Closed-form bounds for a benzenoid C₃₄H₂₀ hydrocarbon of eight rings in the Hubbard model

The molecule is C₃₄H₂₀, with the SMILES c1ccc2cc3c(ccc4c5cc6ccc7ccc8ccccc8c7c6cc5ccc34)cc2c1. Its 34 carbons, numbered in that order, have one π orbital each, and the 41 bonds are 1–2–…–31, 32–33–34, 1–34, 4–33, 6–31, 7–32, 10–31, 11–28, 13–26, 16–25 and 19–24. The Hamiltonian is H = −t Σ hᵢⱼ + U Σ nᵢ↑nᵢ↓, where hᵢⱼ = Σσ (c†ᵢσ cⱼσ + h.c.) hops along a bond. Here t = 1 and U = 2, so energies are in units of t.

We bracket E₀, the lowest energy of this finite lattice model with 34 π electrons, from the bond graph and its spectrum. Working figures are rounded, while bounds come from interval arithmetic.

Bounds are rounded outwards (lower ones down, upper ones up), and working figures to the nearest. Gaps and percentages come from the printed bounds.

The graph is bipartite, with the 17 atoms 1, 3, 5, 7, 9, 11, 13, 15, 17, 19, 21, 23, 25, 27, 29, 31 and 33 on one sublattice and 17 on the other, so by Lieb's theorem the ground state has spin 0. Its adjacency matrix A has no zero eigenvalues, and the eigenvalues are ±x, where y = x² solves y¹⁷ − 41y¹⁶ + 758y¹⁵ − … − 1681 = 0. So x = 2.5721, 2.4667, 2.2759, 2.0611, 1.8527, 1.6235, 1.5285, 1.4499, 1.3582, 1.2747, 1.1579, 1.1042, 0.8851, 0.8447, 0.6383, 0.5531 and 0.3537. Dropping the repulsion gives E₀ ≥ −2Σx ≥ −48.001.

At half filling the repulsion equals Σ(nᵢ − 1)². Give each atom all of its repulsion and half of each hop. Its d neighbours act as one orbital with hopping √d/2, so that star's lowest energy is 0.5 − √(0.25 + d). With 20 of degree 2 and 14 of degree 3, E₀ ≥ −20×1.0000 − 14×1.3028 = −38.2392.

Langer and Mattis's bound splits H − 17 by spin, into two copies of Tσ + 0.5Σsᵢ(nᵢσ − ½), where Tσ is one spin's hopping and sᵢ = 2nᵢ,−σ − 1 = ±1 is conserved. With s the diagonal matrix of those signs, each is at least −½tr√(A² + 0.25 − 0.5(As + sA)). Changing sign on one sublattice reverses only the last term, so by concavity it can be dropped:
E₀ ≥ 17 − tr√(A² + 0.25) ≈ 17 − 2(2.6202 + 2.5169 + 2.3302 + 2.1209 + 1.9190 + 1.6988 + 1.6082 + 1.5337 + 1.4473 + 1.3693 + 1.2612 + 1.2121 + 1.0166 + 0.9816 + 0.8108 + 0.7456 + 0.6125) = −34.6098, and the certified bound is E₀ ≥ −34.610.

From above, the free determinant has double occupancy 1/4 on each atom, so E₀ ≤ 17 − 2Σx ≤ −31.000.

The free determinant Φ can also be mixed with Σ(nᵢ↑ − ½)(nᵢ↓ − ½)Φ. Φ's bond orders pᵢⱼ = (sign A)ᵢⱼ run from 0.463 on 6–31 to 0.768 on 14–15. Before rounding, they have Σp⁴ = 5.694 over all pairs and Σp³ = 8.821 over bonds. By Wick's theorem the new state has norm² v = (34 + 2×5.694)/16 = 2.837, and lies (48.001 + 2×8.821)/(4v) = 5.785 above Φ. This two-state mixture has about −31.001 + 2.8925 − √(2.8925² + 4v), and gives E₀ ≤ −32.548.

With the two-state mixture, −34.610 ≤ E₀ ≤ −32.548, a gap of 6.3% of that state's binding energy from separate atoms. Redoing the closed-form constructions at other U gives:

U | E₀ ≥ | ≤ free determinant | ≤ two-state mixture | gap to the best of these
0.25 | −45.939 | −45.875 | −45.906 | 0.072%
0.5 | −43.999 | −43.750 | −43.870 | 0.29%
1 | −40.470 | −39.500 | −39.955 | 1.3%
3 | −30.000 | −22.500 | −25.430 | 18%
4 | −26.318 | −14.000 | −18.439 | 43%